Electrons at fillings 1/7, 1/3 and 1/2 of the n = 3 Landau level, above a metal gate

Spin-polarized electrons on the infinite plane are confined to the n = 3 Landau level, with ν particles per flux quantum. Lengths are in magnetic lengths ℓ, and energies in e²/ℓ. A metal plane at distance 0.6 gives each charge an opposite image. The pair potential is v(r) = 1/r − 1/√(r² + 1.44), with transform v̂(k) = 2π(1 − exp(−1.2k))/k. The level's form factor is F = 1 − (3/2)x + (3/8)x² − (1/48)x³, with x = k². We bound ε, the least interaction energy per particle less the uniform mean field, in this projected model.

Bounds are rounded outwards: lower ones and their terms down, and upper ones (the trial states' energies) up. Gaps and percentages come from the printed numbers.

The guiding centres Rⱼ have a structure factor s = ⟨|Σⱼ exp(ik·Rⱼ)|²⟩/N ≥ 0, averaged over angles and without the mean density's peak. Write x = k² and [f] = ∫s f exp(−x/2) dx. A particle has on average aₘ = 2ν − 2(−1)ᵐ + [Lₘ] ≥ 0 partners of relative angular momentum m, with Laguerre's Lₘ(x). The statistics make aₘ = 0 for even m. With U = (1 − (3/2)x + (3/8)x² − (1/48)x³)² v̂/(4π), ε = ε₀ + [U]/2, where ε₀ = −½∫U exp(−x/2) dx = −0.18794, rounded down. Since s ≥ 0, any W ≤ U has [W] ≤ [U]. A certificate is a W whose moment the constraints bound from below. Interval arithmetic proves each inequality for all x > 0.

Those are the pair constraints. For three-fermion operators O, ⟨O†O + OO†⟩ ≥ 0 gives matrix conditions on the same unknowns. T2 is for a pair with odd m and a hole with angular momentum j about it, up to some m + j. Its diagonal is aₘ/4 + [ψ] ≥ 1, where ψ = 2(i!/(i + l)!) xˡ Lᵢ⁽ˡ⁾(x)² exp(−x/2), i = min(m, j) and l = |m − j|. T1 is for three particles, up to some total angular momentum, and starts with 3a₁ + a₃ ≥ 16 − 16/(3ν).

ν = 1/7. Use T2 for m = 3 and j = 4, with ψ = (1/2)x(4 − 6x + 2x² − (1/6)x³)² exp(−x/2).
W = 0.0678L₀ + 0.0279L₂ + 0.0089L₃ + 0.0314L₄ + 0.0182L₅ + 0.0497L₆ + 0.0114L₇ + 0.0064ψ = 0.2153 − 0.6771x + 1.4099x²/2 − 1.7095x³/6 + 1.2669x⁴/24 − 0.5558x⁵/120 + 0.1295x⁶/720 − 0.0114x⁷/5040 + 0.0064ψ ≤ U

x | 0.5 | 0.9 | 2 | 3.9 | 7 | 9.6 | 15
U | 0.0471 | 0.0014 | 0.1283 | 0.0335 | 0.5414 | 1.172 | 7.073
W | 0.0233 | 0.0012 | 0.1134 | 0.0332 | 0.4932 | 1.164 | 5.583

So [W] = 0.283 − 0.4306ν + 0.0073a₃ + 0.0182a₅ + 0.0114a₇ + 0.0064(a₃/4 + [ψ] − 1), and ε ≥ −0.18794 + 0.11074 = −0.07720.

ν = 1/3.
W = 0.0461L₀ + 0.0289L₂ + 0.0224L₄ + 0.0064L₅ + 0.0408L₆ + 0.0061L₇ = 0.1507 − 0.4669x + 0.9674x²/2 − 1.1831x³/6 + 0.8799x⁴/24 − 0.3793x⁵/120 + 0.0835x⁶/720 − 0.0061x⁷/5040 ≤ U

x | 0.5 | 0.8 | 2 | 5 | 7 | 11 | 15
U | 0.0471 | 0.0003 | 0.1283 | 0.0153 | 0.5414 | 0.6812 | 7.073
W | 0.0157 | −0.0002 | 0.0670 | 0.0148 | 0.4996 | 0.6780 | 6.469

So [W] = 0.2514 − 0.3014ν + 0.0064a₅ + 0.0061a₇, and ε ≥ −0.18794 + 0.07546 = −0.11248.

ν = 1/2. Use T2 for m = 5 and j = 1, with ψ = (1/60)x⁴(5 − x)² exp(−x/2). The optimum with pair constraints alone violates it, with a₅/4 + [ψ] = 0.374.
W = 0.0382L₀ + 0.0248L₂ + 0.0193L₄ + 0.0022L₅ + 0.0381L₆ + 0.0048L₇ + 0.0088ψ = 0.1274 − 0.4x + 0.8349x²/2 − 1.0292x³/6 + 0.7698x⁴/24 − 0.3316x⁵/120 + 0.0717x⁶/720 − 0.0048x⁷/5040 + 0.0088ψ ≤ U

x | 0.5 | 0.9 | 2 | 5 | 7 | 11.4 | 15
U | 0.0471 | 0.0014 | 0.1283 | 0.0153 | 0.5414 | 0.4556 | 7.073
W | 0.0124 | 0.0010 | 0.0637 | 0.0150 | 0.4893 | 0.4538 | 6.523

So [W] = 0.2356 − 0.2548ν + 0.0048a₇ + 0.0088(a₅/4 + [ψ] − 1), and ε ≥ −0.18794 + 0.05410 = −0.13384.

Upper bounds come from Hartree–Fock states. Uniform occupation gives νε₀, and each density wave adds its direct energy less its exchange. Three crystals that converged poorly are left out.

State | ν = 1/7 | ν = 1/3 | ν = 1/2
uniform occupation | −0.0268 | −0.0626 | −0.0939
stripes | −0.0517 (period 6.7) | −0.0913 (period 7) | −0.1177 (period 7.3)
triangular Wigner crystal | −0.0580 | – | −0.1070
triangular crystal of 2-particle bubbles | −0.0529 | −0.0842 | –
triangular crystal of 3-particle bubbles | – | −0.0945 | −0.1099
triangular crystal of 4-particle bubbles | – | −0.0918 | −0.1147
triangular crystal of 5-particle bubbles | – | −0.0829 | −0.1146

Optimized lower bounds follow, first from the pair constraints up to a given m, and last with one group of them left out.

Constraints | ν = 1/7 | ν = 1/3 | ν = 1/2 | Time
s ≥ 0 alone | −0.1880 | −0.1880 | −0.1880 | –
m ≤ 1 | −0.1880 | −0.1880 | −0.1880 | 0.04 s
m ≤ 3 | −0.1880 | −0.1880 | −0.1880 | 0.04 s
m ≤ 5 | −0.1880 | −0.1880 | −0.1880 | 0.04 s
m ≤ 7 | −0.0768 | −0.1122 | −0.1363 | 0.07 s
m ≤ 11 | −0.0664 | −0.1106 | −0.1358 | 0.09 s
m ≤ 15 | −0.0664 | −0.1105 | −0.1358 | 0.1 s
m ≤ 19 | −0.0662 | −0.1105 | −0.1357 | 0.1 s
pairs and T1 to 15 | −0.0662 | −0.1105 | −0.1259 | 0.2 s
pairs and T2 to 4 | −0.0662 | −0.1098 | −0.1357 | 0.2 s
pairs and T2 to 10 | −0.0662 | −0.1058 | −0.1269 | 0.3 s
pairs and T1 to 15 and T2 to 16 | −0.0660 | −0.1047 | −0.1249 | 1.3 s
m ≤ 19 without the statistics' zeros | −0.0663 | −0.1107 | −0.1361 | –
m ≤ 19 without aₘ ≥ 0 | −0.0986 | −0.1185 | −0.1359 | –

With gaps relative to the best trial state's gain over uniform occupation:
At ν = 1/7, −0.0660 ≤ ε ≤ −0.0580 (26%); T1 and T2 close 2.4% of the gap that pairs leave.
At ν = 1/3, −0.1047 ≤ ε ≤ −0.0945 (32%); T1 and T2 close 36% of the gap that pairs leave.
At ν = 1/2, −0.1249 ≤ ε ≤ −0.1177 (30%); T1 and T2 close 60% of the gap that pairs leave.

The first amplitudes at the relaxations' optima are uncertified, and 0 means under 0.0005.

m | 1 | 3 | 5 | 7
pseudopotential Vₘ | 0.0431 | 0.0399 | 0.0423 | 0.0294
ν = 1/7: aₘ with pair constraints | 0 | 0 | 0 | 0
with T1 and T2 | 0.03 | 0 | 0 | 0
in the best trial state | 0.0009 | 0.01 | 0.10 | 0.38
ν = 1/3: aₘ with pair constraints | 1.96 | 0 | 0 | 0
with T1 and T2 | 1.50 | 0.71 | 0.11 | 0
in the best trial state | 1.51 | 0.60 | 0.45 | 0.94
ν = 1/2: aₘ with pair constraints | 1.70 | 2.80 | 0.12 | 0
with T1 and T2 | 1.98 | 1.59 | 1.26 | 0.84
in the best trial state | 2.25 | 1.46 | 1.32 | 1.60